Contact wells on a ring

(a) A particle on a ring of length 3 has H = −d²/dx² − Σgᵢδ(x − xᵢ) (ħ²/2m = 1), with g = (3/2, −3) at the points 0, 2. Enclose the lowest energy E₀.
(b) As in (a), with g = (2, −3).
(c) As in (a), with g = (3, −3).

Bounds are rounded outwards (lower ones down, upper ones up). Gaps and percentages come from the rounded numbers as printed.

(a) At fixed values v on the wells, the least ∫(ψ′² + κ²ψ²) is κv·Mv. A stretch of length L adds coth κL to M's diagonal at both ends and −1/sinh κL between them. So E₀ ≥ −κ² exactly when κM − diag g ≥ 0, and as no off-diagonal entry is positive it is enough that κ(Mv)ᵢ ≥ gᵢvᵢ for one positive v. Rational e^κ makes M rational.

κ = ln(7/2) gives (coth, 1/sinh) = (53/45, 28/45) for L = 1 and (2417/2385, 392/2385) for L = 2. With v = (1, 1),
  (670/477) ln(7/2) ≥ 3/2, as (Mv)₁ = 1742/795 − 1876/2385 = 670/477
  (670/477) ln(7/2) ≥ −3, as (Mv)₂ = −1876/2385 + 1742/795 = 670/477
so E₀ ≥ −ln²(7/2) > −1.570.

κ = ln 2 gives (coth, 1/sinh) = (5/3, 4/3) for L = 1 and (17/15, 8/15) for L = 2. With v = (3, 1),
  (98/15) ln 2 ≥ 9/2, as (Mv)₁ = 42/5 − 28/15 = 98/15
  −(14/5) ln 2 ≥ −3, as (Mv)₂ = −28/5 + 14/5 = −14/5
so E₀ ≥ −ln²2 > −0.481.

κ = ln(9/5) gives (coth, 1/sinh) = (53/28, 45/28) for L = 1 and (3593/2968, 2025/2968) for L = 2. Then v = (3, 1) has Mv = (10419/1484, −5587/1484), and κv·Mv = (31257/1484 − 5587/1484) ln(9/5) < 27/2 − 3 = Σgv². So E₀ ≤ −ln²(9/5) < −0.345.

So −0.481 ≤ E₀ ≤ −0.345, a gap of 35% of |E₀|. Numerically (uncertified) E₀ ≈ −0.3896. On the same scale the lower bounds −1.570 and −0.481 miss it by 303% and 23%, and the upper by 11%.

(b) κ = ln 4 gives (coth, 1/sinh) = (17/15, 8/15) for L = 1 and (257/255, 32/255) for L = 2. With v = (1, 1),
  (126/85) ln 4 ≥ 2, as (Mv)₁ = 182/85 − 56/85 = 126/85
  (126/85) ln 4 ≥ −3, as (Mv)₂ = −56/85 + 182/85 = 126/85
so E₀ ≥ −ln²4 > −1.922.

κ = ln(8/3) gives (coth, 1/sinh) = (73/55, 48/55) for L = 1 and (4177/4015, 1152/4015) for L = 2. With v = (4, 1),
  (33368/4015) ln(8/3) ≥ 8, as (Mv)₁ = 38024/4015 − 4656/4015 = 33368/4015
  −(9118/4015) ln(8/3) ≥ −3, as (Mv)₂ = −18624/4015 + 9506/4015 = −9118/4015
so E₀ ≥ −ln²(8/3) > −0.963.

κ = ln(5/2) gives (coth, 1/sinh) = (29/21, 20/21) for L = 1 and (641/609, 200/609) for L = 2. Then v = (4, 1) has Mv = (1716/203, −78/29), and κv·Mv = (6864/203 − 78/29) ln(5/2) < 32 − 3 = Σgv². So E₀ ≤ −ln²(5/2) < −0.839.

So −0.963 ≤ E₀ ≤ −0.839, a gap of 14% of |E₀|. Numerically (uncertified) E₀ ≈ −0.8755. On the same scale the lower bounds −1.922 and −0.963 miss it by 120% and 10%, and the upper by 4.2%.

(c) κ = ln 7 gives (coth, 1/sinh) = (25/24, 7/24) for L = 1 and (1201/1200, 49/1200) for L = 2. With v = (1, 1),
  (171/100) ln 7 ≥ 3, as (Mv)₁ = 817/400 − 133/400 = 171/100
  (171/100) ln 7 ≥ −3, as (Mv)₂ = −133/400 + 817/400 = 171/100
so E₀ ≥ −ln²7 > −3.79.

κ = ln(9/2) gives (coth, 1/sinh) = (85/77, 36/77) for L = 1 and (6577/6545, 648/6545) for L = 2. With v = (5, 1),
  (65302/6545) ln(9/2) ≥ 15, as (Mv)₁ = 13802/1309 − 3708/6545 = 65302/6545
  −(4738/6545) ln(9/2) ≥ −3, as (Mv)₂ = −3708/1309 + 13802/6545 = −4738/6545
so E₀ ≥ −ln²(9/2) > −2.27.

κ = ln 4 gives (coth, 1/sinh) = (17/15, 8/15) for L = 1 and (257/255, 32/255) for L = 2. Then v = (1, 0) has Mv = (182/85, −56/85), and κv·Mv = (182/85) ln 4 < 3 = Σgv². So E₀ ≤ −ln²4 < −1.92.

So −2.27 ≤ E₀ ≤ −1.92, a gap of 16% of |E₀|. Numerically (uncertified) E₀ ≈ −2.178. On the same scale the lower bounds −3.79 and −2.27 miss it by 74% and 4.2%, and the upper by 12%.